Delsarte–Yudin and Cohn–Woo three-point bounds for 89 particles on the sphere S¹² with the Yukawa repulsion exp(−3r)/r

N = 89 classical particles lie on the unit sphere in ℝ¹³, and r is the chord between two. The energy E sums exp(−3r)/r over all 3916 pairs, and E₀ is its minimum.

Bounds are rounded outwards (lower ones down, upper ones up). The percentages that pairs and triples leave or close come from the printed bounds.

Write exp(−3r)/r as f(t), with t = x·y = 1 − r²/2. The zonal polynomials of S¹² are P₁ = t, P₂ = (13t² − 1)/12, P₃ = (5t³ − t)/4, P₄ = (85t⁴ − 30t² + 1)/56, … By the addition theorem, each structure factor S_k = 1 + (2/89) Σ_pairs P_k(t) is a sum of squares. For h = Σ c_k P_k,
E = 3960.5 c₀ − 44.5 h(1) + Σ_pairs (f − h) + 44.5 Σ_(k≥1) c_k S_k,
so E₀ ≥ 3960.5 c₀ − 44.5 h(1) if h ≤ f and c₁, c₂, … ≥ 0.

Where should h touch f? The uniform moments are ⟨t^j⟩ = 0, 1/13, 0, 1/65, … If S₁ to S_m vanished, a particle's 88 partners would have Σ t^j = 89⟨t^j⟩ − 1 = −1, 76/13, −1, 24/65, … up to j = m. Rule m, the Gauss or Radau quadrature for these sums, puts w partners at each root t of a polynomial. As f's derivatives are nonnegative, its Hermite interpolant there is an h ≤ f. Each has c_k ≥ 0, and proves E₀ ≥ 44.5 Σ w f. The last column is the rule's own 1 + Σ w P_(m+1)(t), which no real configuration can make negative. All entries are calculated from the unrounded t and w.
m | polynomial | t (w) | f(t) | lower bound | S_(m+1)
1 | 88t + 1 | −0.011 (88) | 0.009864 | 38.6 | −6.3
2 | (t + 1)(377t − 21) | −1 (5.59), 0.056 (82.41) | 0.001239, 0.01179 | 43.53 | −5.7
3 | 325t² + 52t − 21 | −0.346 (32.67), 0.186 (55.33) | 0.004434, 0.01708 | 48.494 | 0.26
At m = 4 the rule needs w = −0.30 at t = −1. Rule 3 has S₅ = 1.6, S₆ = 1.4, S₇ = 0.70, S₈ = 0.88, S₉ = 1.1, and nothing negative up to k = 16, so by duality those degrees add nothing.

For an explicit h of degree 3, round the nodes to −0.3, −0.3, 0.2, 0.2 (doubled where h is tangent). Calculated unrounded and shown to 6 decimals, f's divided differences are
order 0: 0.004917, 0.004917, 0.017779, 0.017779
order 1: 0.011039, 0.025725, 0.053279
order 2: 0.029372, 0.055108
order 3: 0.051472
h = 0.004917 + 0.011039(t + 0.3) + 0.029372(t + 0.3)² + 0.051472(t + 0.3)²(t − 0.2)
= 0.009945 + 0.027118t + 0.049961t² + 0.051472t³
= 0.013788 + 0.037412 P₁ + 0.046118 P₂ + 0.041178 P₃.
Here f − h = (t + 0.3)²(t − 0.2)² f⁽⁴⁾(ξ)/24 ≥ 0, h(1) = 0.138496 and E₀ ≥ 48.44.

Could real particles follow rule 3? Call its shells A, B. The polynomials ℓ_a = Σ ℓ_ak P_k that are 1 on shell a and 0 on the others are 0.3499 − 1.8763 P₁, 0.6501 + 1.8763 P₁. Sums of their products would be uniform averages, so a pair in shell c, at t, would carry 89 Σ ℓ_ak ℓ_bk P_k(t)/n_k − ℓ_a(1)δ_bc − ℓ_b(1)δ_ac triangles with the other sides a and b, where n_k = 1, 13 counts harmonics. The table uses the unrounded t and ℓ.
ab on c | Gram determinant | count
AA on A | 0.557 | 5.598
AB on A | 0.77 | 26.069
BB on A | 0.786 | 29.264
AA on B | 0.77 | 15.391
AB on B | 0.786 | 17.277
BB on B | 0.909 | 37.056
The counts aren't all integers. About one particle, each of its B partners would see others at azimuthal cosines −0.395 (×17.277), 0.157 (×37.056), so (from the unrounded values) their structure factors on S¹¹ would start 0, 0, 0.1, 0.71, 1.6, 1.12.

For three distinct particles x, y, z let u = x·y, v = x·z, p = y·z − uv and q = (1 − u²)(1 − v²). The zonal polynomials of the azimuths about x become Q₀ = 1, Q₁ = p, Q₂ = (12p² − q)/11, Q₃ = (14p³ − 3pq)/11, Q₄ = (224p⁴ − 84p²q + 3q²)/143, Q₅ = (288p⁵ − 160p³q + 15pq²)/143, … Averaged over triples, M_k[i, j] = 87⟨u^i v^j Q_k⟩ + ⟨u^(i+j) (1 − u²)^k⟩ is positive semidefinite, by the same addition theorem, and the Gram determinant requires q ≥ p². A semidefinite program adds this up to total degree D, and interval arithmetic verifies its bound.
D | moments | nearest shells t (w) with w > 0.06, uncertified | lower bound | seconds
6 | 22 | −0.35 (32.7), 0.19 (55.3) | no gain | 0.1
8 | 40 | −0.35 (32.7), 0.19 (55.3) | no gain | 0.2
10 | 66 | −0.35 (32.7), 0.19 (55.3) | no gain | 0.5
12 | 101 | −0.35 (32.7), 0.19 (55.3) | no gain | 1.2

The best of 681 numerical descents has, numerically, 89 inequivalent sites, with t from −0.561 to 0.337. Its verified energy gives 48.494 ≤ E₀ ≤ 48.880. Random positions average 58.879, so the correlation energy (the amount that the upper bound saves) is 9.999. Pairs alone leave 3.9% of the correlation energy. Triples close 0% of that at D = 6, 0% at D = 8, 0% at D = 10 and 0% at D = 12, leaving 3.9%.